Testing six moments of three qubits

X, Y, Z are Pauli matrices. Does any state have these means?
  (a) ⟨Z₁⟩ = 0.4, ⟨X₁X₃⟩ = −0.8, ⟨X₁Z₃⟩ = 0, ⟨X₂X₃⟩ = −0.4, ⟨Z₁X₂X₃⟩ = 0, ⟨Z₁X₂Z₃⟩ = −1
  (b) ⟨Z₁⟩ = 0.9, ⟨X₁X₃⟩ = 0.1, ⟨X₁Z₃⟩ = −0.2, ⟨X₂X₃⟩ = 0.1, ⟨Z₁X₂X₃⟩ = 0.5, ⟨Z₁X₂Z₃⟩ = 0.5
  (c) ⟨Z₁⟩ = 0.6, ⟨X₁X₃⟩ = 0.4, ⟨X₁Z₃⟩ = −0.4, ⟨X₂X₃⟩ = 0, ⟨Z₁X₂X₃⟩ = 0, ⟨Z₁X₂Z₃⟩ = −0.2
  (d) ⟨Z₁⟩ = −0.6, ⟨X₁X₃⟩ = −0.6, ⟨X₁Z₃⟩ = −0.6, ⟨X₂X₃⟩ = 0.3, ⟨Z₁X₂X₃⟩ = −0.1, ⟨Z₁X₂Z₃⟩ = 0.5

(a) For A = x₁ + x₂·iY₁X₂ + x₃·X₁X₃ + x₄·iY₁X₃ + x₅·X₁Z₃ with real x, every state has ⟨A†A⟩ = xᵀMx ≥ 0. Here Mᵢⱼ is the real part of ⟨Oᵢ†Oⱼ⟩, for the operators O in A:
  M₁₁ = 1; M₁₂ = 0; M₁₃ = ⟨X₁X₃⟩; M₁₄ = 0; M₁₅ = ⟨X₁Z₃⟩
  M₂₂ = 1; M₂₃ = −⟨Z₁X₂X₃⟩; M₂₄ = ⟨X₂X₃⟩; M₂₅ = −⟨Z₁X₂Z₃⟩
  M₃₃ = 1; M₃₄ = −⟨Z₁⟩; M₃₅ = 0
  M₄₄ = 1; M₄₅ = 0
  M₅₅ = 1
With the given numbers, M = [[1, 0, −0.8, 0, 0], [0, 1, 0, −0.4, 1], [−0.8, 0, 1, −0.4, 0], [0, −0.4, −0.4, 1, 0], [0, 1, 0, 0, 1]]. No principal 2 × 2 minor is negative. Completing squares,
  5xᵀMx = 5(x₂ + x₅)² + (1/5)(5x₁ − 4x₃)² + (1/45)(9x₃ − 10x₄)² + (1/225)(−18x₂ + 25x₄)² − (36/25)x₂².

The squared forms are independent, so a negative coefficient makes xᵀMx negative for some x, and no state has these means. For example, A = 1 + 2iY₁X₂ + X₁X₃ + iY₁X₃ − 2X₁Z₃ demands 11 + 2⟨X₁X₃⟩ − 4⟨X₁Z₃⟩ − 4⟨Z₁X₂X₃⟩ + 4⟨X₂X₃⟩ + 8⟨Z₁X₂Z₃⟩ − 2⟨Z₁⟩ ≥ 0, but 11 + 2·(−0.8) + 4·(−0.4) + 8·(−1) − 2·0.4 = −1.

(b) With the given numbers, M = [[1, 0, 0.1, 0, −0.2], [0, 1, −0.5, 0.1, −0.5], [0.1, −0.5, 1, −0.9, 0], [0, 0.1, −0.9, 1, 0], [−0.2, −0.5, 0, 0, 1]]. Completing squares,
  10xᵀMx = (1/10)(10x₁ + x₃ − 2x₅)² + (1/10)(x₂ − 9x₃ + 10x₄)² + (1/180)(−41x₂ + 18x₃ + 2x₅)² + (1/18180)(101x₂ − 818x₅)² − (2750/101)x₅².

No state has these means: A = 2iY₁X₂ + 4X₁X₃ + 3iY₁X₃ + X₁Z₃ demands 30 − 16⟨Z₁X₂X₃⟩ + 12⟨X₂X₃⟩ − 4⟨Z₁X₂Z₃⟩ − 24⟨Z₁⟩ ≥ 0, but 30 − 16·0.5 + 12·0.1 − 4·0.5 − 24·0.9 = −0.4.

(c) With the given numbers, M = [[1, 0, 0.4, 0, −0.4], [0, 1, 0, 0, 0.2], [0.4, 0, 1, −0.6, 0], [0, 0, −0.6, 1, 0], [−0.4, 0.2, 0, 0, 1]]. Completing squares,
  5xᵀMx = (1/5)(5x₂ + x₅)² + (1/5)(−3x₃ + 5x₄)² + (1/20)(5x₁ + 8x₃)² + (1/30)(−5x₁ + 12x₅)² + (35/12)x₁².

No square has a negative coefficient, which proves nothing by itself. But the means are those of 2|↑↑↑⟩ + 2|↑↑↓⟩ + |↓↑↓⟩ − |↓↓↓⟩ (with Z = 1 on ↑), of squared norm 10.

(d) With the given numbers, M = [[1, 0, −0.6, 0, −0.6], [0, 1, 0.1, 0.3, −0.5], [−0.6, 0.1, 1, 0.6, 0], [0, 0.3, 0.6, 1, 0], [−0.6, −0.5, 0, 0, 1]]. Completing squares,
  10xᵀMx = (2/5)(5x₁ − 3x₃ − 3x₅)² + (1/10)(3x₂ + 6x₃ + 10x₄)² + (2/35)(−2x₂ + 7x₃ − 9x₅)² + (1/2170)(−211x₂ + 62x₅)² − (361/31)x₂².

No state has these means: A = 2 + iY₁X₂ + 2X₁X₃ − iY₁X₃ + 2X₁Z₃ demands 14 + 8⟨X₁X₃⟩ + 8⟨X₁Z₃⟩ − 4⟨Z₁X₂X₃⟩ − 2⟨X₂X₃⟩ − 4⟨Z₁X₂Z₃⟩ + 4⟨Z₁⟩ ≥ 0, but 14 + 8·(−0.6) + 8·(−0.6) − 4·(−0.1) − 2·0.3 − 4·0.5 + 4·(−0.6) = −0.2.